Contact forces on a line: energy bounds for AAAABBB with masses 1 : 6

Particles on a continuous line, at zero total momentum, have H = Σpᵢ²/2mᵢ − Σgᵢⱼ δ(xᵢ − xⱼ), with ħ = 1, masses m_A = 1 and m_B = 6, and couplings g_AA = 0, g_AB = 1 and g_BB = 0. Like particles are bosons. Bound the bottom E of the spectrum of AAAABBB, and test its stability.

Bounds given as decimals are rounded outwards (lower ones down, upper ones up), and decimal values of ε down. Percentages come from the printed numbers.

Pairs. If the kinetic energy is shared out as Σaᵢⱼpᵢⱼ², with pᵢⱼ conjugate to xᵢ − xⱼ, each attractive pair contributes at least −g²/4a. With μ the reduced mass, the naive a = 1/(12μ) drops the pairs' overall motion, and Hall and Post's a = (mᵢ + mⱼ)/(2μΣm) does not. Their optimized version also mixes spectators' momenta into each pᵢⱼ (particles are numbered alphabetically). Percentages are gaps to the best upper bound, relative to its size.
The attractive pairs AB get a = 7/72 and E ≥ 12 × (−18/7) = −216/7 (234%), or a = 49/264 and E ≥ 12 × (−66/49) = −792/49 (75%). With p₁₅ = (p₁ − p₅)/2 − (31/106)(p₂ + p₃ + p₄) − (35/159)(p₆ + p₇), the shares can be a = 0.26526, rounded down, and E ≥ −11.310 (22%).

Orderings. Cut space into the orderings of the particles, and split each contact's g into shares y and y′ for the two orderings that meet there. In one ordering, give the particles numbers u that step up by y from left to right. Completing the squares |∂ᵢΨ + 2mᵢuᵢΨ|², with Σmu shifted to 0, absorbs those shares and leaves the energy ε = −2[Σmu² − (Σmu)²/Σm], so E ≥ min ε. One choice is y = g/2. Another is Barta's, 2mᵢuᵢ = −∂ᵢ ln ψ for ψ = exp(−Σκᵢⱼ|xᵢ − xⱼ|) with κ = μg, and then ε is ψ's local energy. Mirror images are counted together.
Here κ = 0 (AA), 6/7 (AB) and 0 (BB).
ordering | ε for y = g/2 | 2mu from ψ | its ε
AAAABBB | −18/11 | −18/7, −18/7, −18/7, −18/7, 24/7, 24/7, 24/7 | −792/49
AAABABB | −15 | −18/7, −18/7, −18/7, 12/7, −6/7, 24/7, 24/7 | −612/49
AAABBAB | −129/11 | −18/7, −18/7, −18/7, 12/7, 12/7, 6/7, 24/7 | −576/49
AAABBBA | −21/11 | −18/7, −18/7, −18/7, 12/7, 12/7, 12/7, 18/7 | −684/49
AABAABB | −142/11 | −18/7, −18/7, 0, −6/7, −6/7, 24/7, 24/7 | −456/49
AABABAB | −365/11 | −18/7, −18/7, 0, −6/7, 12/7, 6/7, 24/7 | −60/7
AABABBA | −161/11 | −18/7, −18/7, 0, −6/7, 12/7, 12/7, 18/7 | −528/49
AABBAAB | −118/11 | −18/7, −18/7, 0, 0, 6/7, 6/7, 24/7 | −408/49
AABBABA | −149/11 | −18/7, −18/7, 0, 0, 6/7, 12/7, 18/7 | −516/49
AABBBAA | −2 | −18/7, −18/7, 0, 0, 0, 18/7, 18/7 | −648/49
ABAAABB | −117/11 | −18/7, −12/7, −6/7, −6/7, −6/7, 24/7, 24/7 | −324/49
ABAABAB | −326/11 | −18/7, −12/7, −6/7, −6/7, 12/7, 6/7, 24/7 | −288/49
ABAABBA | −134/11 | −18/7, −12/7, −6/7, −6/7, 12/7, 12/7, 18/7 | −396/49
ABABAAB | −329/11 | −18/7, −12/7, −6/7, 0, 6/7, 6/7, 24/7 | −276/49
ABABABA | −34 | −18/7, −12/7, −6/7, 0, 6/7, 12/7, 18/7 | −384/49
ABBAAAB | −105/11 | −18/7, −12/7, −12/7, 6/7, 6/7, 6/7, 24/7 | −288/49
BAAAABB | −90/11 | −24/7, −6/7, −6/7, −6/7, −6/7, 24/7, 24/7 | −216/49
BAAABAB | −285/11 | −24/7, −6/7, −6/7, −6/7, 12/7, 6/7, 24/7 | −180/49
BAABAAB | −26 | −24/7, −6/7, −6/7, 0, 6/7, 6/7, 24/7 | −24/7
Halving is limited by ABABABA, where u = (0, 1/2, 1, 3/2, 2, 5/2, 3) and E ≥ −2[133/2 − 33²/22] = −34 (268%). Barta's choice is limited by AAAABBB, and gives E ≥ −792/49 (75%).

Best shares. Maximizing min ε, with y + y′ ≥ g at each contact, is a convex problem, whose solution is rounded here. The last column compares its multipliers with the orderings' probabilities in the best one-term trial state, each rounded so that they add up to 1.
ordering | y | ε | probability
AAAABBB | 0, 0, 0, 1.21, 0, 0 | −9.584 | 0.040 / 0.027
AAABABB | 0, 0, 1.03, −0.21, 0.57, 0 | −9.470 | 0.044 / 0.034
AAABBAB | 0, 0, 1.1, 0, 0.43, −0.02 | −9.632 | 0.056 / 0.047
AAABBBA | 0, 0, 1.15, 0, 0, 1.02 | −9.479 | 0.127 / 0.101
AABAABB | 0, 0.88, −0.03, 0, 0.65, 0 | −9.456 | 0.038 / 0.036
AABABAB | 0, 0.93, −0.1, 0.44, 0.35, 0.02 | −9.569 | 0.050 / 0.051
AABABBA | 0, 0.97, −0.15, 0.53, 0, 0.98 | −9.640 | 0.120 / 0.109
AABBAAB | 0, 0.99, 0, 0.56, 0, 0.1 | −9.529 | 0.050 / 0.058
AABBABA | 0, 1.04, 0, 0.47, −0.09, 0.9 | −9.433 | 0.130 / 0.123
AABBBAA | 0, 1.09, 0, 0, 1.09, 0 | −9.505 | 0.088 / 0.076
ABAAABB | 0.75, 0.12, 0, 0, 0.71, 0 | −9.420 | 0.022 / 0.029
ABAABAB | 0.79, 0.07, 0, 0.52, 0.29, 0.06 | −9.548 | 0.030 / 0.041
ABAABBA | 0.82, 0.03, 0, 0.61, 0, 0.94 | −9.604 | 0.078 / 0.088
ABABAAB | 0.83, 0.01, 0.33, 0.48, 0, 0.13 | −9.624 | 0.032 / 0.046
ABABABA | 0.87, −0.04, 0.39, 0.39, −0.04, 0.87 | −9.502 | 0.044 / 0.049
ABBAAAB | 0.89, 0, 0.67, 0, 0, 0.18 | −9.431 | 0.028 / 0.041
BAAAABB | 0.25, 0, 0, 0, 0.77, 0 | −9.534 | 0.007 / 0.014
BAAABAB | 0.21, 0, 0, 0.59, 0.23, 0.11 | −9.581 | 0.010 / 0.019
BAABAAB | 0.17, 0, 0.41, 0.41, 0, 0.17 | −9.419 | 0.006 / 0.011
So E ≥ −9.640, and with six decimals in y, E ≥ −9.529 (3.2%, 0.1 s).

Upper bounds. The state exp(−Σ c × gap between neighbours) is continuous if each rate c depends only on the two groups that the gap separates, and an ordering then has weight Π1/c, as does its mirror image.
Barta's ψ has c = 18/7 (A|AAABBB), 24/7 (B|AAAABB), 36/7 (AA|AABBB), 30/7 (AB|AAABB), 48/7 (BB|AAAAB), 54/7 (AAA|ABBB), 36/7 (AAB|AABB), 6 (ABB|AAAB) and 72/7 (BBB|AAAA), and the weighted mean of its ε gives E ≤ −8.378. Rates (2.3, 4.9, 4.6, 5.7, 8, 6.9, 6.4, 7.2, 9.2) give −9.151, and a sum of six such terms gives −9.235 (12 s).

Result. The same method bounds the fragments, whose energies are the break-up thresholds. For the whole cluster, −9.529 ≤ E ≤ −9.235. The thresholds obey E(AAABBB) ≥ −6.863, E(AAAABB) ≥ −5.068, E(AABBB) + E(AA) ≥ −4.333 and E(AAABB) + E(AB) ≥ −4.129, and the rest are no lower than the last, so AAAABBB is stable by at least 2.3.